The lowest level of charges 3 and 1 in a plane at R = 0.11, by local energies

In atomic units and in the 2D continuum, one electron has h = −∇²/2 − 3/r₁ − 1/r₂, with the two centres fixed 0.11 apart. Bound its lowest energy E.

Final and intermediate bounds are rounded outwards (lower ones down, upper ones up), with their coefficients and those of P rounded in the safe direction. Gaps come from the printed bounds.

1. The united atom. Giving the centres 3/4 and 1/4 of the kinetic energy makes h an average of two atoms of charge 4, whose lowest level here has n = 1/2: E ≥ −4²/(1/2) = −32.

2. Separation. Put ξ = (r₁ + r₂)/0.11, η = (r₂ − r₁)/0.11, x = (1 − η)/2 and ψ = (ξ + c)^σ·e^(βη − pξ)P(x), with σ = 0.44/(2p) − 1/2. Then hψ/ψ + 2p²/0.11² = (GP/P − f)/(2r₁r₂), where y = 1/(ξ + c),
f = σ[2pc + σ − 2(p(c² − 1) + c(σ − 1/2))y + (σ − 1)(c² − 1)y²] and GP = x(1 − x)(4(p² − β²)P + 4βP′ − P″) + (1 − 2x)((β − 0.22)P − (1/2)P′).
By Barta's inequality, P > 0 and GP ≥ P·max f prove that h is at least −2p²/R², with R the distance between the centres. P comes from the power series, and a polynomial is nonnegative on [0, 1] if its coefficients' running sums are.
At p = 0.406, σ = 0.44/0.812 − 1/2 ≈ 0.041872, and c = 1.3 gives f ≤ 0.0460 + 0.0265y − 0.0276y² ≤ 0.0524 for 0 < y ≤ 1/2.3.
With β = 0.175, P = 1 − 0.1948x + 0.1048x² has GP − 0.0524P = 0.00025752x + 0.0331192688x² + 0.0235504624x³ − 0.0562612512x⁴, with running sums 0, 0.00025752, 0.0333767888, 0.0569272512, 0.000666.
So E ≥ −2·0.406²/0.11² ≥ −27.2457.
At p = 0.4038, σ = 0.44/0.8076 − 1/2 ≈ 0.044824, and c = 1.35 gives f ≤ 0.05088 + 0.02532y − 0.03521y² ≤ 0.05544 for 0 < y ≤ 1/2.35.
With β = 0.125, P = 1 − 0.30088x + 0.12455x² − 0.00932x³ + 0.00382x⁴ has GP − 0.05544P = 0.0000121472x + 0.0000334583712x² + 0.0000602274368x³ + 0.0014490026688x⁴ + 0.0008346913664x⁵ − 0.0022527218432x⁶, with running sums 0, 0.0000121472, 0.0000456055712, 0.000105833008, 0.0015548356768, 0.0023895270432, 0.0001368052.
So E ≥ −2·0.4038²/0.11² ≥ −26.9512.

3. The reverse inequality. If GP ≤ fP everywhere, ψ is a trial state with energy at most −2p²/0.11². With c = 1.35, p = 0.401 gives f ≥ 0.055014 + 0.027186y − 0.038052y² ≥ 0.05501.
With β = 0.125, P = 1 − 0.3x + 0.1219x² − 0.0094x³ + 0.0035x⁴ has GP − 0.05501P = −0.00001 + 0.000007x − 0.000201419x² − 0.0000298884x³ − 0.0014574702x⁴ + 0.0011560816x⁵ − 0.002032464x⁶, with running sums −0.00001, −0.000003, −0.000204419, −0.0002343074, −0.0016917776, −0.000535696, −0.00256816.
So E ≤ −2·0.401²/0.11² ≤ −26.5786.

Result: −26.9512 ≤ E ≤ −26.5786. Relative to the trial state's total binding, 26.5786, the gaps are 20.4% (united atom), 2.5% (P of degree 2) and 1.4% (P of degree 4). Numerical separation gives −26.9324 (uncertified), 0.0188 above the lower bound and 0.3538 below the upper. At p = 0.4038, the best functions of ξ and η would have max f ≈ 0.055277 and min GP/P ≈ 0.055554 (uncertified), where the proof has 0.05544 for both.
With the centres' own energy 3/0.11, the total lies between 0.3215 and 0.6942, at least 18.3215 above the separated limit −18.

Second case. One electron has h = −∇²/2 − 3/r₁ − 1/r₂, with the two centres fixed 0.23 apart.

1. The united atom. As in the last case.

2. Separation. Put ξ = (r₁ + r₂)/0.23, η = (r₂ − r₁)/0.23, x = (1 − η)/2 and ψ = (ξ + c)^σ·e^(βη − pξ)P(x), with σ = 0.92/(2p) − 1/2. Then hψ/ψ + 2p²/0.23² = (GP/P − f)/(2r₁r₂), where y = 1/(ξ + c),
f = σ[2pc + σ − 2(p(c² − 1) + c(σ − 1/2))y + (σ − 1)(c² − 1)y²] and GP = x(1 − x)(4(p² − β²)P + 4βP′ − P″) + (1 − 2x)((β − 0.46)P − (1/2)P′).
At p = 0.797, σ = 0.92/1.594 − 1/2 ≈ 0.077164, and c = 1.2 gives f ≤ 0.1536 + 0.0242y − 0.0313y² ≤ 0.1583 for 0 < y ≤ 1/2.2.
With β = 0.4, P = 1 − 0.44x + 0.32x² has GP − 0.1583P = 0.0017 + 0.012888x + 0.14814016x² + 0.45903536x³ − 0.60826752x⁴, with running sums 0.0017, 0.014588, 0.16272816, 0.62176352, 0.013496.
So E ≥ −2·0.797²/0.23² ≥ −24.0155.
At p = 0.7839, σ = 0.92/1.5678 − 1/2 ≈ 0.086810, and c = 1.2 gives f ≤ 0.17086 + 0.02621y − 0.03488y² ≤ 0.17579 for 0 < y ≤ 1/2.2.
With β = 0.3, P = 1 − 0.6716x + 0.3886x² − 0.0746x³ + 0.0358x⁴ has GP − 0.17579P = 0.00001 + 0.000193404x + 0.000048488256x² − 0.000101816232x³ + 0.005514581712x⁴ + 0.071234851136x⁵ − 0.075108286872x⁶, with running sums 0.00001, 0.000203404, 0.000251892256, 0.000150076024, 0.005664657736, 0.076899508872, 0.001791222.
So E ≥ −2·0.7839²/0.23² ≥ −23.2325.
At p = 0.7834, σ = 0.92/1.5668 − 1/2 ≈ 0.087184, and c = 1.2 gives f ≤ 0.17153 + 0.02628y − 0.03501y² ≤ 0.17647 for 0 < y ≤ 1/2.2.
With β = 0.3, P = 1 − 0.673x + 0.3869x² − 0.0756x³ + 0.0349x⁴ − 0.0003x⁵ + 0.002x⁶ has GP − 0.17647P = 0.00003 + 0.00000655x + 0.00051522948x² − 0.000130379824x³ + 0.000021411x⁴ − 0.00006878148x⁵ + 0.013691909152x⁶ − 0.008941816848x⁷ − 0.00418972448x⁸, with running sums 0.00003, 0.00003655, 0.00055177948, 0.000421399656, 0.000442810656, 0.000374029176, 0.014065938328, 0.00512412148, 0.000934397.
So E ≥ −2·0.7834²/0.23² ≥ −23.2029.

3. The reverse inequality. If GP ≤ fP everywhere, ψ is a trial state with energy at most −2p²/0.23². With c = 1.2, p = 0.7805 gives f ≥ 0.175386 + 0.026691y − 0.035808y² ≥ 0.17538.
With β = 0.3, P = 1 − 0.67076x + 0.38201x² − 0.07502x³ + 0.03369x⁴ − 0.0006x⁵ + 0.00171x⁶ + 0.00012x⁷ has GP − 0.17538P = −0.0000215112x − 0.00003809176x² − 0.00002302523x³ − 0.00010515083x⁴ + 0.00000036791x⁵ + 0.00003573711x⁶ − 0.00011982009x⁷ − 0.00427158639x⁸ − 0.00024920652x⁹, with running sums 0, −0.0000215112, −0.00005960296, −0.00008262819, −0.00018777902, −0.00018741111, −0.000151674, −0.00027149409, −0.00454308048, −0.004792287.
So E ≤ −2·0.7805²/0.23² ≤ −23.0313.

Result: −23.2029 ≤ E ≤ −23.0313. Relative to the trial state's total binding, 23.0313, the gaps are 38.9% (united atom), 4.3% (P of degree 2), 0.87% (P of degree 4) and 0.75% (P of degree 6). Numerical separation gives −23.1880 (uncertified). At p = 0.7834, the best functions of ξ and η would have max f ≈ 0.176317 and min GP/P ≈ 0.176823 (uncertified), where the proof has 0.17647 for both.
With the centres' own energy 3/0.23, the total lies between −10.1595 and −9.9878, at least 7.8405 above the separated limit −18.